Lowest level of a dodecomino with attractive walls

· A B · ·
· C D E F
· G H I ·
J K L · ·

In the union of these 12 unit squares, a particle has the energy ∫|∇ψ|² + ∮αψ², so that ∂ψ/∂n + αψ = 0 on the boundary. Here α = −1 on every wall. Bound the lowest eigenvalue λ, in the continuum. Then bound the probabilities of some well-occupied squares.

Bounds, including those on probabilities, are rounded outwards (lower ones down, upper ones up). Gaps and the probabilities' ranges come from the printed bounds.

A constant ψ gives λ ≤ (−1×18)/12 = −3/2. Along a straight run of squares, the energy per unit probability is at least the lowest level of an interval with the same length and end coefficients.

direction | runs | length | α at the ends | level ≥
along x | AB | 2 | −1, −1 | −1.440
along x | CDEF | 4 | −1, −1 | −1.067
along x | GHI, JKL | 3 | −1, −1 | −1.170
along y | ACGK, BDHL | 4 | −1, −1 | −1.067
along y | EI | 2 | −1, −1 | −1.440
along y | F, J | 1 | −1, −1 | −2.383

No square's two runs are cheaper than J's, so slicing gives λ ≥ −3.553.

From above, try a piecewise bilinear ψ with these corner values:

 ·  1  1  1  ·  ·
 ·  0  0  1  7 19
 ·  1  0  1  4 19
16  3  1  1  4  ·
16  6  2  3  ·  ·

Summed over A to L, ∫|∇ψ|² = (6 + 4 + 4 + 6 + 144 + 1116 + 28 + 4 + 54 + 816 + 82 + 16)/6 = 380 and ∫ψ² = (12 + 22 + 4 + 12 + 450 + 5958 + 70 + 22 + 252 + 4188 + 364 + 118)/36 = 956/3. The integral of ψ² is 3782/3 where α = −1. So λ ≤ −1321/478 ≤ −2.763.

Hersch's method gives each shared edge its own number p, and adds p∫ψ² over that edge to the energy on one side and −p∫ψ² on the other, which changes nothing in total. Each square then separates into intervals with these Robin coefficients at their ends (α at walls), and λ is at least the lowest square's level. The table gives each interval's two coefficients and its ground state, with rounded constants and coordinates measured within the square, and adds up the exact levels, each rounded down.

square | x ends: ground state | y ends: ground state | level ≥
A | (−1, −0.41): cosh(1.32(1−x) − 0.32) | (−0.11, −1): cosh(1.23y − 0.090) | −1.735 − 1.510 = −3.245
B | (0.41, −1): cosh(1.11x + 0.39) | (−0.71, −1): cosh(1.42y − 0.55) | −1.223 − 2.023 = −3.246
C | (−1, 0.01): cosh(1.20(1−x) + 0.0084) | (−1.2, 0.11): cosh(1.35(1−y) + 0.082) | −1.434 − 1.813 = −3.247
D | (−0.01, −1.9): cosh(1.98x − 0.0051) | (0.08, 0.71): cos(0.815y − 0.098) | −3.902 + 0.663 = −3.239
E | (1.9, −1.5): sinh(1.48x + 1.0) | (0.86, −1): cosh(1.02y + 1.2) | −2.194 − 1.046 = −3.240
F | (1.5, −1): sinh(0.929x + 0.72) | (−1, −1): cosh(1.54y − 0.77) | −0.864 − 2.383 = −3.247
G | (−1, 0.67): cosh(1.06(1−x) + 0.75) | (−1.44, 1.2): cosh(1.46(1−y) + 1.2) | −1.115 − 2.118 = −3.233
H | (−0.67, −0.85): cosh(1.32x − 0.56) | (−1, −0.08): cosh(1.22(1−y) − 0.066) | −1.748 − 1.490 = −3.238
I | (0.85, −1): cosh(1.02x + 1.2) | (−1, −0.86): cosh(1.48(1−y) − 0.66) | −1.050 − 2.197 = −3.247
J | (−1, 1.5): sinh(0.929(1−x) + 0.72) | (−1, −1): cosh(1.54y − 0.77) | −0.864 − 2.383 = −3.247
K | (−1.5, 0.89): cosh(1.54(1−x) + 0.66) | (−1, 1.44): sinh(0.937(1−y) + 0.78) | −2.364 − 0.879 = −3.243
L | (−0.89, −1): cosh(1.49x − 0.69) | (−1, 1): exp(−y) | −2.235 − 1.000 = −3.235

Hence λ ≥ −3.247, set by C, F, I and J. Subdividing tightens this. Each row below uses the optimal p on its grid for the lower bound, and Rayleigh–Ritz with piecewise biquadratic functions for the upper one. Graded parts grow as 1:3:5:… from both ends.

parts per side | numbers p | functions | lower | upper | gap/(−upper) | time
1 | 15 | 67 | −3.246 | −3.198 | 1.5% | 9 ms
2 equal | 78 | 229 | −3.224 | −3.205 | 0.59% | 30 ms
4 graded | 348 | 841 | −3.2136 | −3.2087 | 0.15% | 50 ms
8 graded | 1464 | 3217 | −3.2106 | −3.2092 | 0.044% | 0.2 s
16 graded | 6000 | 12577 | −3.20971 | −3.20938 | 0.010% | 0.8 s

Add a potential ±v where the ground state has probability P. As a trial state it gives λ(±v) ≤ λ ± vP, so with λ ≤ −3.20938, Hersch's lower bounds on λ(+v) and λ(−v) confine P.

place | v | λ(+v) ≥ | λ(−v) ≥ | proved range of P | best trial state
F | 0.005 | −3.20756 | −3.21325 | 36.4% to 77.4% | 58.3%
J | 0.005 | −3.20872 | −3.21208 | 13.2% to 54.0% | 32.1%
E | 0.05 | −3.20819 | −3.21213 | 2.3% to 5.5% | 4.0%